Ground-state bootstrap of two planar rotors with antiferromagnetic coupling

The angles φⱼ have period 2π, and nⱼ = −i ∂/∂φⱼ has no cut-off. H = n₁² + 2n₂² + V, with
  V = 2 cos φ₂ + 6 cos(φ₁ − φ₂).
Bound the ground energy E₀ on both sides.

Bounds, including derived ones, are rounded outwards (lower ones down, upper ones up). Gaps and growth factors come from the printed numbers.

The ground state is invariant under (φ₁, φ₂) → (−φ₁, −φ₂). For an angle θ, write i[H, θ] = 2κm with [θ, m] = i, and V′ = i[m, V]. The stationarity of m sin tθ is the recursion 2κt⟨m cos tθ m⟩ = ⟨V′ sin tθ⟩ − ½κt³⟨cos tθ⟩. For instance, at t = 1:
  θ = φ₁ − φ₂: κ = 3, m = (n₁ − 2n₂)/3, V′ = (4 sin φ₂ − 18 sin(φ₁ − φ₂))/3
    ⟨m cos θ m⟩ = (−18 − 4⟨cos φ₁⟩ − 9⟨cos(φ₁ − φ₂)⟩ + 4⟨cos(φ₁ − 2φ₂)⟩ + 18⟨cos(2φ₁ − 2φ₂)⟩)/36
  θ = φ₂: κ = 2, m = n₂, V′ = −2 sin φ₂ + 6 sin(φ₁ − φ₂)
    ⟨m cos θ m⟩ = −0.25 − 0.75⟨cos φ₁⟩ − 0.25⟨cos φ₂⟩ + 0.25⟨cos 2φ₂⟩ + 0.75⟨cos(φ₁ − 2φ₂)⟩

For a real periodic F, H is the local energy ε = (H exp F)/exp F plus a positive form in the operators ∂ⱼ − ∂ⱼF. Take
  F = −0.3 cos φ₂ − 0.8 cos(φ₁ − φ₂)
  ∂₁F = 0.8 sin(φ₁ − φ₂)
  ∂₂F = 0.3 sin φ₂ − 0.8 sin(φ₁ − φ₂)
  ε = −1.05 − 0.48 cos φ₁ + 1.4 cos φ₂ + 3.6 cos(φ₁ − φ₂) + 0.09 cos 2φ₂ + 0.48 cos(φ₁ − 2φ₂) + 0.96 cos(2φ₁ − 2φ₂)
A sum of squares proves ε ≥ −5.12, so E₀ ≥ −5.12. With more harmonics,
  F = 0.46 cos φ₁ − 0.63 cos φ₂ − 0.92 cos(φ₁ − φ₂) − 0.03 cos 2φ₂ − 0.02 cos(φ₁ − 2φ₂) − 0.04 cos(2φ₁ − 2φ₂)
  ε = −1.7873 − 0.712 cos φ₁ + 0.9956 cos φ₂ + 0.0962 cos 2φ₁ − 0.1104 cos(φ₁ + φ₂) + 2.9688 cos(φ₁ − φ₂) + 0.1661 cos 2φ₂ − 0.524 cos(2φ₁ − φ₂) + 1.016 cos(φ₁ − 2φ₂) + 0.0756 cos 3φ₂ + 0.7804 cos(2φ₁ − 2φ₂) + 0.1608 cos(φ₁ − 3φ₂) + 0.0036 cos 4φ₂ − 0.0368 cos(3φ₁ − 2φ₂) + 0.1928 cos(2φ₁ − 3φ₂) + 0.0048 cos(φ₁ − 4φ₂) + 0.2208 cos(3φ₁ − 3φ₂) + 0.0114 cos(2φ₁ − 4φ₂) + 0.008 cos(3φ₁ − 4φ₂) + 0.0096 cos(4φ₁ − 4φ₂)
Now ε ≥ −4.47, so E₀ ≥ −4.47.

At level L, an operator O combines products of up to L of V's exponentials, and of up to L − 1 with one nⱼ. Every state has ⟨O†O⟩ ≥ 0, and the ground state is stationary and has ⟨O†[H, O]⟩ ≥ 0 too. The least and greatest ⟨H⟩ that they allow bound E₀, by exactly checked semidefinite duals. The gap is from the lower bound to the best trial energy, relative to the zero-point energy, E₀ − min V ≈ 3.72.

L | operators | lower, from ⟨O†O⟩ alone | lower | upper | gap | seconds
1 | 7 | −4.73 | −4.63 | none | 0.093 | 0.06
2 | 23 | −4.324 | −4.297 | −2.83 | 0.0037 | 0.1
3 | 51 | −4.2920 | −4.28402 | −4.11 | 1.8×10⁻⁴ | 1
4 | 91 | −4.2864 | −4.283380 | −4.231 | 9.7×10⁻⁶ | 7

Trial states give E₀ ≤ −3.80 (a product state) and E₀ ≤ −4.283344 (all |nⱼ| ≤ 15). With constraints left out at level 2:

restriction | lower | distance from the best trial energy grows by
no exponential multiplies an nⱼ | −4.373 | ×6.6
⟨O†[H, O]⟩ ≥ 0 only at level 1, stationarity kept | −4.322 | ×2.8
no product of two exponentials | −4.341 | ×4.2
no new operator uses φ₁ − φ₂ | −4.47 | ×14
no new operator uses φ₂ | −4.376 | ×6.8

The constraints bound other means too. The last two columns are uncertified.

mean of | certified at level 2, with ⟨H⟩ ≤ the trial energy | an optimum of ⟨O†O⟩ ≥ 0 at level 1 | product state
cos(φ₁ − φ₂) | [−0.763, −0.752] | −0.76 | −0.68
cos φ₂ | [−0.729, −0.701] | −0.73 | −0.81
n₁² | [0.561, 0.610] | 0.45 | 0.71
n₁n₂ | [−0.341, −0.317] | −0.25 | 0 within 10⁻⁴
n₂² | [0.545, 0.573] | 0.43 | 0.59

O = −sin φ₂ − 0.6 sin(φ₁ − φ₂) has zero mean, ⟨O[H, O]⟩ ≤ 0.662 and ⟨O²⟩ ≥ 0.284, so E₁ − E₀ ≤ 2.331 (diagonalization gives 1.296). Second-order perturbation theory gives −7.00, which is provably too low. The harmonic approximation min V + ½Σω, with min V ≈ −8 and ω ≈ 1.52, 6.46, gives −4.01, which is provably too high.